Coupled CH₃ and CD₃ tops in N-nitrosodimethylamine

In N-nitrosodimethylamine (SMILES CN(C)N=O), top 1 is a CH₃ on N and top 2 a CD₃ on N, with top 2 nearer to the O atom. Let φᵢ be top i's angle from the potential's minimum, right-handed about the bond that points out to it. With pᵢ = −i∂/∂φᵢ, yᵢ = 1 − cos 3φᵢ and sᵢ = sin 3φᵢ, the model on the torus is, in cm⁻¹,

H = 5.45p₁² + 2.77p₂² − 0.18p₁p₂ + 382y₁ + 115y₂ + 6y₁y₂ − 48s₁s₂.

The potential was fitted to MP2/def2-TZVP energies of relaxed structures (rms error 4 cm⁻¹), and the kinetic terms come from the moments of inertia; the rounded numbers define H. Each pᵢ is conserved modulo 3. Let E(σ₁,σ₂) be the lowest level with pᵢ ≡ σᵢ, and bound E(0,0), E(1,0), E(0,1), E(1,1) and E(1,−1) well enough to order them. All claims are about this model, not about experiment.

Bounds, including derived ones and the separated tops' levels, are rounded outwards (lower ones down, upper ones up), unless marked ≈. The percentage comes from the printed numbers.

First separate the tops, using −0.18p₁p₂ ≥ −0.09(p₁² + p₂²), 6y₁y₂ ≥ 0 and −48s₁s₂ ≥ −24(s₁² + s₂²). Then H ≥ h₁ + h₂, with h₁ = 5.36p₁² + 382y₁ − 24s₁² and h₂ = 2.68p₂² + 115y₂ − 24s₂². Plane waves with a bounded tail give their two lowest levels from below: h₁ has 87.809 and 258.93 for σ = 0, and 87.809 and 258.918 for σ = ±1; h₂ has 29.303 and 88.496 for σ = 0, and 29.307 and 88.397 for σ = ±1. The sum of the two tops' lowest levels bounds a sector's lowest level. The smaller sum with one top excited, β, bounds its next level.

sector | separable bound | β
(0,0) | 117.112 | 176.305
(1,0) | 117.112 | 176.305
(0,1) | 117.116 | 176.206
(1,1) | 117.116 | 176.206
(1,−1) | 117.116 | 176.206

Against the upper bound E(0,0) ≤ 129.594590 found below, this is 12.5 too low (9.6% of E(0,0), in 400 ms), whereas the product state closest to the last Ritz vector below gives E(0,0) ≤ 129.98, 0.39 higher. Switching on one coupling at a time (uncertified), −0.18p₁p₂ moves the level by −0.0067 and leaves a slack of 1.3; 6y₁y₂ moves the level by 0.13 and leaves a slack of 0.13; −48s₁s₂ moves the level by −0.48 and leaves a slack of 11.

In waves with pᵢ = σᵢ + 3kᵢ, the diagonal is the kinetic energy plus 503, and the elements for a step in (p₁, p₂) are −194 for ±(3, 0), −60.5 for ±(0, 3), 13.5 for ±(3, 3) and −10.5 for ±(3, −3). Keep |kᵢ| ≤ M. The Ritz vector's mean and variance, evaluated exactly, go into Temple's inequality with β. In the table it first beats the separable bound at M = 3, where it is 129.842 − 240.46/(176.305 − 129.842) ≈ 124.67 for E(0,0). Differences between sectors are taken before the levels' bounds are rounded.

M | E(0,0) | E(1,0) − E(0,0) | E(0,1) − E(0,0) | E(1,1) − E(1,−1) | time
1 | no bound | no bound | no bound | no bound | 8 ms
2 | [62, 135] | [−83, 74] | [−74, 73] | [−87, 87] | 20 ms
3 | [124.6, 129.9] | [−8, 6] | [−6, 6] | [−8, 8] | 30 ms
4 | [129.42, 129.61] | [−0.32, 0.19] | [−0.18, 0.19] | [−0.33, 0.33] | 50 ms
5 | [129.5917, 129.5947] | [−0.0062, 0.0033] | [0.0001, 0.0061] | [−0.007, 0.007] | 80 ms
6 | [129.594563, 129.594590] | [0.000173, 0.000269] | [0.003101, 0.003154] | [−7×10⁻⁵, 7×10⁻⁵] | 100 ms
7 | [129.594589, 129.594590] | [0.00024164, 0.00024220] | [0.0031278, 0.0031282] | [−4.3×10⁻⁷, 4.2×10⁻⁷] | 100 ms
8 | [129.594589, 129.594590] | [0.00024205, 0.00024206] | [0.0031279, 0.0031280] | [−8.4×10⁻⁹, −5.2×10⁻⁹] | 200 ms
9 | [129.594589, 129.594590] | [0.00024205, 0.00024206] | [0.0031279, 0.0031280] | [−6.8195×10⁻⁹, −6.8124×10⁻⁹] | 300 ms

The sign of E(1,0) − E(0,0) is fixed at M = 6, the sign of E(0,1) − E(0,0) is fixed at M = 5 and the sign of E(1,1) − E(1,−1) is fixed at M = 8. The last row's bounds also put E(0,1) − E(1,0) in [0.0028859, 0.0028860] and E(1,1) − E(0,1) in [0.00024205, 0.00024206], so the order in N-nitrosodimethylamine is E(0,0) < E(1,0) < E(0,1) < E(1,1) < E(1,−1). The splitting E(1,0) − E(0,0) is 7.2564 to 7.2568 MHz. For independent tops the splittings would add; here the mean of E(1,±1) departs from that by an amount in [3.59×10⁻⁹, 3.61×10⁻⁹]. Alone, and uncertified, −0.18p₁p₂ would make E(1,1) − E(1,−1) equal to −6.5×10⁻⁹, and −48s₁s₂ to 1.1×10⁻¹⁰.

Gaps and ratios use the printed bounds unless stated. Intermediate decimals and uncertified values are each rounded from full precision. The conclusions use the row M = 9.